A one-dimensional cluster A₃B with contact forces

The real line holds three bosons A of mass 1 and a fixed centre B. H = Σpᵢ²/2mᵢ + Σgᵢⱼδ(xᵢ − xⱼ) over six pairs (ħ = 1), where g(AA) = −2 and g(AB) = −1. Is A₃B stable, and where is the bottom E of its spectrum?

Decimal bounds, including those on the margin of stability, are rounded outwards (lower ones down, upper ones up). Percentages come from the printed bounds.

A pair of reduced mass μ has the cusp exp(−κ|x|), with κ = −μg: κ(AA) = 2 × 1/2 = 1 and κ(AB) = 1 × 1 = 1. So A₂ is bound at −½ × 1 × 2 = −1 and AB is bound at −½ × 1 × 1 = −1/2.

Share each particle's kinetic energy equally among its attractive pairs (three for A), which then have reduced masses μ(AA) = 3/2 and μ(AB) = 3. That gives E ≥ −Σμg²/2 = −27/2 = −13.5000.

Barta: E is at least the least Hψ/ψ of any positive ψ. The product ψ of the six cusps cancels every δ, and decays in each gap at the rate a = Σκ of the pairs spanning it. With vᵢ = −∂ᵢ ln ψ/mᵢ, the two orderings up to reflection have
ordering | a | v | Hψ/ψ = −Σ½mv² | probability
AAAB | 3, 4, 3 | −3, −1, 1, 0 | −9/2 − 1/2 − 1/2 = −11/2 | 1/2
AABA | 3, 4, 3 | −3, −1, 0, 3 | −9/2 − 1/2 − 9/2 = −19/2 | 1/2
The least value, in AABA, proves E ≥ −19/2 = −9.5000. The probabilities go as 1/Πa, and averaging gives E ≤ −15/2 = −7.5000.

The v need not be a gradient. Squaring ∂ᵢ + mᵢvᵢ proves E ≥ −max Σ½mv² whenever the separation speeds of two neighbours, before and after their exchange, add up to at least −2g: 4 for AA and 2 for AB. The centre B keeps v = 0. The optimum rounds to this, with v reversed and negated in mirror images.
ordering | v | Σ½mv²
AAAB | −3.61, −1.61, 0.39, 0 | 7.88815
AABA | −3, −1, 0, 2.39 | 7.85605
In AABA, for instance, AA has 2 × 2 = 4, AB has 1 + 1 = 2 with ABAA and BA has 2.39 − 0.39 = 2 with AAAB. Hence E ≥ −7.88815.

For an upper bound, let the rate in a gap depend freely on the two groups that it separates: a = 2.9 for A–A₂B, 3.8 for B–A₃ and 4.2 for A₂–AB.
ordering | probability | v | Σ½mv² | contacts Σga
AAAB | 0.4328 | −2.9, −1.3, 0.4, 0 | 5.130 | −5.8 − 8.4 − 3.8 = −18
AABA | 0.5672 | −2.9, −1.3, 0, 2.9 | 9.255 | −5.8 − 4.2 − 2.9 = −12.9
The unrounded entries give E ≤ −7.6379, and sums of 3, 8 and 24 such functions, with identical particles told apart and then symmetrized, give −7.6955, −7.7402 and −7.7659 (0.62 s).

Against E ≤ −7.7659, relative gaps are 74% for shared kinetic energy, 22% for Barta and 1.3% for the unrounded v, whose bound is −7.8667 (6 ms). Uncertified, the optimum's multipliers (and the trial state) give probability 0.668 (0.621) to AABA and 0.332 (0.379) to AAAB, while ⟨δ⟩ is 1.64 (1.62) for AA and 1.96 (1.93) for AB.

The same bound on the fragments gives thresholds of −4 for B + A₃, at least −2.7778 for A + A₂B and −3/2 for A₂ + AB. So A₃B is stable, by at least 3.7659 and at most 3.8667, against B + A₃.